The order of the levels of a power plus a logarithm

In the continuum in three dimensions, H = −∇² + V(r) (ħ = 1, mass ½), with V(r) = ln r − 1/r. A level's label starts with its number of radial nodes plus one. In what order do the lowest levels come, and how short a proof does each step have?

Bounds are rounded outwards (lower ones down, upper ones up), and each staircase's heights away from the curve that it bounds, sometimes with an extra margin. Gaps between levels come from the printed numbers.

At a fixed energy ε, w = √r times the radial function obeys w″ = Qw in the variable ln r, with Q = (ℓ + ½)² + r²(V − ε). By Sturm's theorem its zeros count the sector's levels below ε, and raising Q can only remove zeros. So a staircase above Q can prove that one level is below ε, and a staircase below Q that the next is above. The table lists consecutive levels from a validated integration, with the running number of states, not counting spin. It then gives the uncertified kinetic energy, the gap to the next level, between the middles of their intervals and relative to the lower one's kinetic energy, a separating ε, and the fewest steps found for the two staircases, with at most 60 each and round radii.

level | E between | states | ⟨T⟩ | gap | ε | steps
1s | 0.2113 and 0.2114 | 1 | 0.995 | 105% | 0.9 | 5 + 3
1p | 1.2588 and 1.2589 | 4 | 0.709 | 28% | 1.36 | 13 + 21
2s | 1.4596 and 1.4597 | 5 | 0.712 | 43% | 1.67 | 11 + 5
1d | 1.7652 and 1.7653 | 10 | 0.632 | 22% | 1.83 | 13 + 17
2p | 1.9041 and 1.9042 | 13 | 0.631 | 21% | 1.97 | 24 + 38
3s | 2.0336 and 2.0337 | 14 | 0.636 | 11% | 2.08 | 58 + 21
1f | 2.1005 and 2.1006 | 21 | 0.596 | 18% | 2.15 | 12 + 17
2d | 2.2052 and 2.2053 | 26 | 0.595 | 17% | 2.26 | 20 + 32
3p | 2.3075 and 2.3076 | 29 | 0.596 | – | – | –

Two of these pairs of staircases are written out below. On a step of height ±k², let a be k times its length in ln r. Then y = w′/w becomes k(y + k tanh a)/(k + y tanh a) for +k², and k(y − k tan a)/(k + y tan a) for −k². A finite first step starts w at y = k, and the last step adds a zero if it's entered with y < −k. A wall is an infinitely high step, which starts w at zero or ends the count. Each row gives the radius where a step ends, its height (proved in interval arithmetic), a, the new y and the zeros so far. The proof itself uses unrounded a and y.

For 1d < 1.83, Q = 6.25 − r − 1.83r² + r² ln r, and a staircase above Q must give at least one zero:
r | height | a | y | zeros
1.3 | 6.26 | – | 2.502 | 0
1.85 | 2.31 | 0.5362 | 1.797 | 0
2.3 | 0.25 | 0.1089 | 1.332 | 0
2.7 | −1.32 | 0.1842 | 0.9194 | 0
3.1 | −2.54 | 0.2202 | 0.4984 | 0
3.6 | −3.56 | 0.2821 | −0.04511 | 0
4.9 | −4.43 | 0.6489 | −1.669 | 0
5.5 | −3.03 | 0.2011 | −2.515 | 0
6.1 | −0.65 | 0.08348 | −3.494 | 0
6.8 | 3.47 | 0.2024 | −4.992 | 0
7.9 | 13.14 | 0.5435 | −10.06 | 0
11 | 63.97 | 2.648 | 8.732 | 1
∞ | wall | – | – | 1

For 2p > 1.83, Q = 2.25 − r − 1.83r² + r² ln r, and a staircase below Q must give at most one zero:
r | height | a | y | zeros
0.51 | 1.08 | – | 1.039 | 0
0.74 | 0.34 | 0.2171 | 0.8428 | 0
0.93 | −0.33 | 0.1313 | 0.6425 | 0
1.1 | −0.95 | 0.1636 | 0.4343 | 0
1.3 | −1.7 | 0.2178 | 0.1357 | 0
1.5 | −2.46 | 0.2244 | −0.2180 | 0
1.7 | −3.21 | 0.2242 | −0.6446 | 0
1.9 | −3.94 | 0.2208 | −1.176 | 0
2.15 | −4.83 | 0.2717 | −2.101 | 0
2.55 | −6.12 | 0.4221 | −5.193 | 0
5.5 | −8.92 | 2.296 | −0.6145 | 1
6.2 | −7.04 | 0.3179 | −1.610 | 1
6.9 | −4.16 | 0.2182 | −2.500 | 1
7.7 | 0.18 | 0.04654 | −3.417 | 1
8.8 | 7.07 | 0.3551 | −4.467 | 1
15.5 | 20.14 | 2.540 | −2.026 | 1
∞ | 205.57 | – | k ≈ 14.34 | 1

For 1f < 2.15, Q = 12.25 − r − 2.15r² + r² ln r, and a staircase above Q must give at least one zero:
r | height | a | y | zeros
2 | 12.26 | – | 3.501 | 0
2.7 | 4.43 | 0.6316 | 2.424 | 0
3.2 | 1.12 | 0.1798 | 1.856 | 0
3.7 | −1.05 | 0.1488 | 1.339 | 0
4.2 | −2.97 | 0.2184 | 0.8157 | 0
4.8 | −4.56 | 0.2851 | 0.1706 | 0
6.5 | −5.94 | 0.7389 | −1.927 | 0
7.3 | −3.68 | 0.2227 | −3.057 | 0
8.2 | 0.97 | 0.1145 | −4.557 | 0
9.5 | 11.9 | 0.5076 | −7.709 | 0
12 | 48.48 | 1.627 | 51.15 | 1
∞ | wall | – | – | 1

For 2d > 2.15, Q = 6.25 − r − 2.15r² + r² ln r, and a staircase below Q must give at most one zero:
r | height | a | y | zeros
1.15 | 2.4 | – | 1.549 | 0
1.5 | 0.8 | 0.2377 | 1.252 | 0
1.75 | −0.4 | 0.09749 | 0.9971 | 0
2 | −1.6 | 0.1689 | 0.6888 | 0
2.25 | −2.8 | 0.1971 | 0.3277 | 0
2.55 | −4.2 | 0.2565 | −0.2014 | 0
2.85 | −5.6 | 0.2632 | −0.8587 | 0
3.2 | −7.1 | 0.3086 | −1.904 | 0
3.7 | −9 | 0.4355 | −4.683 | 0
6.9 | −12.8 | 2.230 | −0.02288 | 1
7.6 | −11.1 | 0.3219 | −1.137 | 1
8.3 | −8.4 | 0.2554 | −2.109 | 1
8.9 | −4.4 | 0.1464 | −2.840 | 1
9.8 | 0.2 | 0.04308 | −3.882 | 1
11 | 9.1 | 0.3485 | −5.046 | 1
15 | 25.2 | 1.557 | −5.643 | 1
∞ | 116.8 | – | k ≈ 10.81 | 1